From density inequalities to an energy bound: Md⁴⁰⁺

The mendelevium ion Md⁴⁰⁺ has 61 electrons and a fixed nucleus, with H = Σᵢ(−½∇ᵢ² − 101/rᵢ) + W (continuum, nonrelativistic, atomic units), where W sums 1/rᵢⱼ over 1830 pairs. A state with density ρ has kinetic energy T ≥ K∫ρ^(5/3) with K = 2.235 (Lieb–Thirring, with Frank, Hundertmark, Jex and Nam's constant), and ⟨W⟩ ≥ D(ρ) − C∫ρ^(4/3) with C = 1.68 (Lieb–Oxford), where D is the Hartree energy. Use them to bound Md⁴⁰⁺'s lowest energy E.

Bounds are rounded outwards (lower ones down, upper ones up). Gaps and percentages come from the printed numbers.

The Hartree–Fock determinant [Kr] 4d¹⁰ 4f¹⁴ 5s ²S gives E ≤ −31223. It has T = 31224 against K∫ρ^(5/3) = 23251, and a repulsion 450 below its Hartree energy against the allowance C∫ρ^(4/3) = 984 (ρ spherically averaged). So Lieb–Thirring gives away 7973, or 26% of T, and Lieb–Oxford 534.

Without W, Lieb–Thirring gives E ≥ −1.471 × 101² × 61^(1/3) ≥ −59070, where the exact shells give −101²(2/2 + 8/8 + 18/18 + 32/32 + 1/50) ≥ −41009. To keep W, use D(ρ) ≥ ∫Vρ − D(σ), which drops D(ρ − σ) ≥ 0. Here σ is a sum of Gaussians of charges q and radii a, with the potential V = Σq erf(r/a)/r. Then E ≥ 61μ − D(σ) + ∫min[Kρ^(5/3) − Cρ^(4/3) − (101/r − V + μ)ρ], minimized over ρ at each point. With (q, a) = (0.9, 0.005), (5.4, 0.024), (17.2, 0.074), (37.2, 0.2) and μ = −78, E ≥ −47223. That is still 6214 below the bare shells.

Instead, apply Lieb–Thirring only to a share ε of T, just to tame the concave term, and keep the rest exact. As f(ρ) = εKρ^(5/3) − Cρ^(4/3) ≥ −C²ρ/(4εK), that costs about εT + 61C²/(4εK) = 31224ε + 19.3/ε, which suggests ε ≈ 0.025. The full bound is best at ε = 0.024, which leaves 61 electrons in h = −0.488∇² − 101/r + V − C²/(0.096K), a shift of about 13.2. Then (q, a) = (1.2, 0.0085), (5.1, 0.033), (15.3, 0.09), (39.4, 0.25) gives D(σ) ≤ 8919.64 (the unrounded sum of self-energies near 67.6, 314, 1038, 2477 and cross terms near 203, 229, 213, 919, 899, 2560) and, per electron, the lower bounds 1s² −4618.75, 2s² −861.88, 2p⁶ −837.27, 3s² −266.90, 3p⁶ −254.86, 3d¹⁰ −232.54, 4s² −112.63, 4p⁶ −106.96, 4d¹⁰ −96.42, 4f¹⁴ −81.87, 5s −66.24, so E ≥ −23416.88 − 8919.64 ≥ −32337.

A better line under f is a tangent to its convex envelope g, taken at the local value of σ: f(ρ) ≥ g(σ) + g′(σ)(ρ − σ). For ε = 0.034, g = f above ρ = (C/(2εK))³ = 1351, where the determinant has about 16 electrons. Now h = −0.483∇² − 101/r + V + g′(σ), with (q, a) = (0.15, 0.0043), (1.2, 0.01), (5.2, 0.035), (15.2, 0.091), (39.2, 0.25). The tables give its terms at a few radii (adding V's parts as rounded), and then its filled levels beside the unscreened ones.

r | σ | V | g′(σ)
0.01 | 105000 | 15 + 101 + 163 + 188 + 177 = 644 | 176
0.02 | 23600 | 7 + 60 + 151 + 185 + 177 = 580 | 40.0
0.05 | 5940 | 3 + 24 + 99 + 171 + 175 = 472 | 0.972
0.1 | 1470 | 1 + 12 + 52 + 134 + 168 = 367 | −9.10
0.2 | 266 | 0.7 + 6.0 + 26.0 + 75.9 + 145.5 = 254.1 | −9.29
0.5 | 8.25 | 0.3 + 2.4 + 10.4 + 30.4 + 78.0 = 121.5 | −9.29
1 | under 0.001 | 0.1 + 1.2 + 5.2 + 15.2 + 39.2 = 60.9 | −9.29

subshell | electrons | −101²/(1.932n²) | determinant's orbital energy | level ≥
1s | 2 | −5280 | −4561 | −4503.18
2s | 2 | −1320 | −855 | −848.96
2p | 6 | −1320 | −831 | −827.72
3s | 2 | −587 | −261 | −262.86
3p | 6 | −587 | −249 | −251.99
3d | 10 | −587 | −227 | −231.39
4s | 2 | −330 | −105 | −109.22
4p | 6 | −330 | −98.8 | −103.89
4d | 10 | −330 | −88.0 | −93.75
4f | 14 | −330 | −73.1 | −79.42
5s | 1 | −211 | −54.3 | −62.73

With D(σ) ≤ 8914.56 (the unrounded sum of self-energies near 2.09, 57.4, 308, 1013, 2452 and cross terms near 18.7, 25.0, 28.2, 26.5, 193, 225, 212, 915, 911, 2527) and ∫[σg′(σ) − g(σ)] ≤ 262.50, E ≥ −22976.05 − 8914.56 − 262.50 ≥ −32154. Other shares, with σ refitted, give:

ε | constant shift: E ≥ | tangent: E ≥ | gain
0.009 | −33197 | −33191 | 6
0.02 | −32368 | −32285 | 83
0.07 | −33369 | −32358 | 1011
0.1 | −34390 | −32608 | 1782

Evaluating each step in the determinant splits the gap (uncertified):

step | constant, ε = 0.024 | tangent, ε = 0.034
Lieb–Oxford | 534 | 534
Lieb–Thirring on εT | 191 | 271
replacing f by a line | 377 | 116
D(ρ − σ) | 1 | 1
the rest (orbital relaxation, mesh and rounding) | 11 | 9

The pointwise, constant and tangent bounds miss the determinant by 51%, 3.6% and 3.0% of its energy. In the last, Lieb–Oxford causes 57% of the gap. The bound −32154 closes 90% of the bare shells' gap. Onsager's smearing, which needs no share of T, gives the best bound, E ≥ −31655. The pointwise, constant and tangent bounds took 0.3, 0.6 and 3 seconds, but the constant one started from the σ of Onsager's bound, which took 3.